Order of two Bloch levels at X in a face-centred cubic lattice with space group Fd3̄m

A particle in the infinite continuum has H = −∇² + V, with

V = −C₁ + 0.1 C₂
C₁ = sin(x + y) sin z + cos(x − y) cos z
C₂ = cos(3x + 3y + z) − cos(3x + 3y − z) + cos(3x − 3y + z) + cos(3x − 3y − z) + cyclic

Lengths are in units of a/2π and energies of (2πħ/a)²/2m, for a cube of side a. Reciprocal vectors G = (h, j, l) have integer entries that are all even or all odd, and |G|² = h² + j² + l².

At Bloch vector k = (1, 0, 0), sector A is even under (x, y, z) → (x, −z + π/2, −y + π/2) and (−x + π/2, −z + π/2, y). Sector B is even under (−x, −z, −y) and (−x + π/2, −y + π/2, z). Bound their lowest levels, E_A and E_B, and Δ = E_B − E_A. “+ cyclic” adds the two images, under x → y → z → x, of all the terms before it in its sum.

Bounds are rounded outwards (lower ones down, upper ones up), and each term in a sum's upper bound is rounded up. Percentages and bounds on Δ come from the printed numbers.

Term by term V ≥ −(1×2 + 0.1×12) = −3.2, and subdividing the cell proves V ≥ v = −1.24.

Sector A has symmetrized waves of kinetic energy 1, 2, 5, …, of which eleven are needed.

function | kinetic energy t | mean square
f₁ = cos x + sin x | 1 | 1
f₂ = sin(y + z) + cos(y − z) | 2 | 1
f₃ = sin 2x sin(y + z) + sin 2x cos(y − z) | 6 | 1/2
f₄ = cos 2x sin(y + z) − cos 2x cos(y − z) | 6 | 1/2
f₅ = [cos(3y + z) + sin(3y − z) + cos(y + 3z) − sin(y − 3z)] cos 2x | 14 | 1
f₆ = [cos(3y + z) − sin(3y − z) + cos(y + 3z) + sin(y − 3z)] sin 2x | 14 | 1
f₇ = sin(3y + 3z) − cos(3y − 3z) | 18 | 1
f₈ = sin 2x sin(3y + 3z) − sin 2x cos(3y − 3z) | 22 | 1/2
f₉ = cos 2x sin(3y + 3z) + cos 2x cos(3y − 3z) | 22 | 1/2
f₁₀ = [cos(3y + z) − sin(3y − z) + cos(y + 3z) + sin(y − 3z)] cos 4x | 26 | 1
f₁₁ = [cos(3y + z) + sin(3y − z) + cos(y + 3z) − sin(y − 3z)] sin 4x | 26 | 1

C₁f₁ = (1/2) f₂ + (1/2) f₃ − (1/2) f₄
C₂f₁ = f₅ − f₆ − f₇ − f₈ + f₉ + f₁₀ + f₁₁
Vf₁ = −0.5 f₂ − 0.5 f₃ + 0.5 f₄ + 0.1 f₅ − 0.1 f₆ − 0.1 f₇ − 0.1 f₈ + 0.1 f₉ + 0.1 f₁₀ + 0.1 f₁₁

So f₁ has energy θ = 1, and squared couplings (after normalization) w₂ = 0.5² = 0.25, w₃ = 0.5²/2 = 0.125, w₄ = 0.5²/2 = 0.125, w₅ = 0.1² = 0.01, w₆ = 0.1² = 0.01, w₇ = 0.1² = 0.01, w₈ = 0.1²/2 = 0.005, w₉ = 0.1²/2 = 0.005, w₁₀ = 0.1² = 0.01 and w₁₁ = 0.1² = 0.01. Orthogonal to f₁, H ≥ t + v ≥ 2 − 1.24 = 0.76. By the Schur complement, any E below 0.76 with Σ w/(t + v − E) ≤ θ − E is a lower bound. At E = 0.34 the sum is 0.25/0.42 + 0.25/4.42 + 0.02/12.42 + 0.01/16.42 + 0.01/20.42 + 0.02/24.42 ≤ 0.596 + 0.057 + 0.002 + 0.001 + 0.001 + 0.001 = 0.658, and θ − E = 0.66, so E_A ≥ 0.34. Temple's inequality gives nothing from f₁, since 0.76, the bound on the sector's second level, doesn't exceed θ. V averages 0 in f₂, so f₁ + u f₂ has energy (1 − u + 2 u²)/(1 + u²), and u = 0.41 gives E_A ≤ 0.80.

Sector B starts at t = 2, 5, 6, …, of which eight are needed.

function | t | mean square
g₁ = cos(y + z) + sin(y − z) | 2 | 1
g₂ = cos x cos 2y − sin x cos 2y + cos x cos 2z + sin x cos 2z | 5 | 1
g₃ = sin x sin(2y + 2z) + cos x sin(2y − 2z) | 9 | 1/2
g₄ = cos 3x cos 2y + sin 3x cos 2y + cos 3x cos 2z − sin 3x cos 2z | 13 | 1
g₅ = sin x cos(4y + 2z) + cos x cos(4y − 2z) − sin x cos(2y + 4z) + cos x cos(2y − 4z) | 21 | 1
g₆ = cos 3x sin 4y + sin 3x sin 4y − cos 3x sin 4z + sin 3x sin 4z | 25 | 1
g₇ = cos 3x cos(4y + 2z) − sin 3x cos(4y − 2z) + cos 3x cos(2y + 4z) + sin 3x cos(2y − 4z) | 29 | 1
g₈ = sin x sin(4y + 4z) − cos x sin(4y − 4z) | 33 | 1/2

C₁g₁ = (1/2) g₂ + (1/2) g₃
C₂g₁ = −g₃ + g₄ + g₅ + g₆ + g₇ − g₈
Vg₁ = −0.5 g₂ − 0.6 g₃ + 0.1 g₄ + 0.1 g₅ + 0.1 g₆ + 0.1 g₇ − 0.1 g₈

Here θ = 2, and w₂ = 0.5² = 0.25, w₃ = 0.6²/2 = 0.18, w₄ = 0.1² = 0.01, w₅ = 0.1² = 0.01, w₆ = 0.1² = 0.01, w₇ = 0.1² = 0.01 and w₈ = 0.1²/2 = 0.005. E must stay below 5 − 1.24 = 3.76. At E = 1.83 the sum is 0.25/1.93 + 0.18/5.93 + 0.01/9.93 + 0.01/17.93 + 0.01/21.93 + 0.01/25.93 + 0.005/29.93 ≤ 0.130 + 0.031 + 0.002 + 0.001 + 0.001 + 0.001 + 0.001 = 0.167, and θ − E = 0.17, so E_B ≥ 1.83. Temple's inequality, with variance Σw = 0.475, gives 2 − 0.475/1.76 ≥ 1.73. V averages 0 in g₂, so g₁ + u g₂ has energy (2 − u + 5 u²)/(1 + u²), and u = 0.16 gives E_B ≤ 1.92.

So far 1.03 ≤ Δ ≤ 1.58, which already puts A lower. Now let P project on a sector's n functions of least kinetic energy, listed above or not. Ritz's upper bound ignores the rest. Schur's lower bound keeps the couplings to them, but lowers V to −1.24 among them. Aronszajn's lowers W = V + 1.24 ≥ 0 to WP(PWP)⁻¹PW, and also bounds the second level, which Temple's inequality needs.

sector | n | Ritz (upper) | Schur | Aronszajn | Temple | (upper − best lower)/splitting | time
A | 1 | 1.00 | 0.34 | 0.47 | −0.38 | 46% | 4 ms
A | 3 | 0.784 | 0.727 | 0.730 | 0.572 | 4.7% | 4 ms
A | 8 | 0.7428 | 0.7396 | 0.7396 | 0.7024 | 0.28% | 4 ms
A | 18 | 0.7412 | 0.7397 | 0.7397 | 0.7172 | 0.13% | 6 ms
A | 40 | 0.7397811 | 0.7397752 | 0.7397752 | 0.7396102 | 0.00051% | 9 ms
B | 1 | 2.00 | 1.83 | 1.85 | 1.76 | 13% | 3 ms
B | 3 | 1.919 | 1.885 | 1.887 | 1.845 | 2.8% | 3 ms
B | 8 | 1.8926 | 1.8909 | 1.8909 | 1.8812 | 0.15% | 4 ms
B | 19 | 1.89160 | 1.89103 | 1.89104 | 1.88661 | 0.049% | 5 ms
B | 43 | 1.8910579 | 1.8910563 | 1.8910564 | 1.8910352 | 0.00013% | 11 ms

Hence 1.1512753 ≤ Δ ≤ 1.1512827, and A is lower. Among all the levels at this k (uncertified), E_A is shared by bands 1 and 2 and E_B is shared by bands 3 and 4.

First-order perturbation theory gives Δ = 1. Second order gives 1 − 0.25/1 − 0.25/5 − 0.02/13 − 0.01/17 − 0.01/21 − 0.02/25 ≈ 0.69660 for A, which is provably too low, by about 3.8% of |Δ|. For B it gives 2 − 0.25/3 − 0.18/7 − 0.01/11 − 0.01/19 − 0.01/23 − 0.01/27 − 0.005/31 ≈ 1.88855, which is provably too low, by about 0.22% of |Δ|.

Against E_B ≈ 1.8910564 (from a more precise calculation), at n = 8 the Ritz value, 1.8925414, is 0.0014850 too high and the Schur bound, 1.8909770, is 0.0000794 too low. The omitted part of the state has mean kinetic energy 25 and mean potential −0.1 (uncertified), where the bound assumes −1.24. Giving every omitted function the least of their kinetic energies, 17, makes the Schur bound 1.8900247, which multiplies its error by 13. Using the floor −3.2 instead makes the Schur bound 1.8908192, which multiplies its error by 3.0.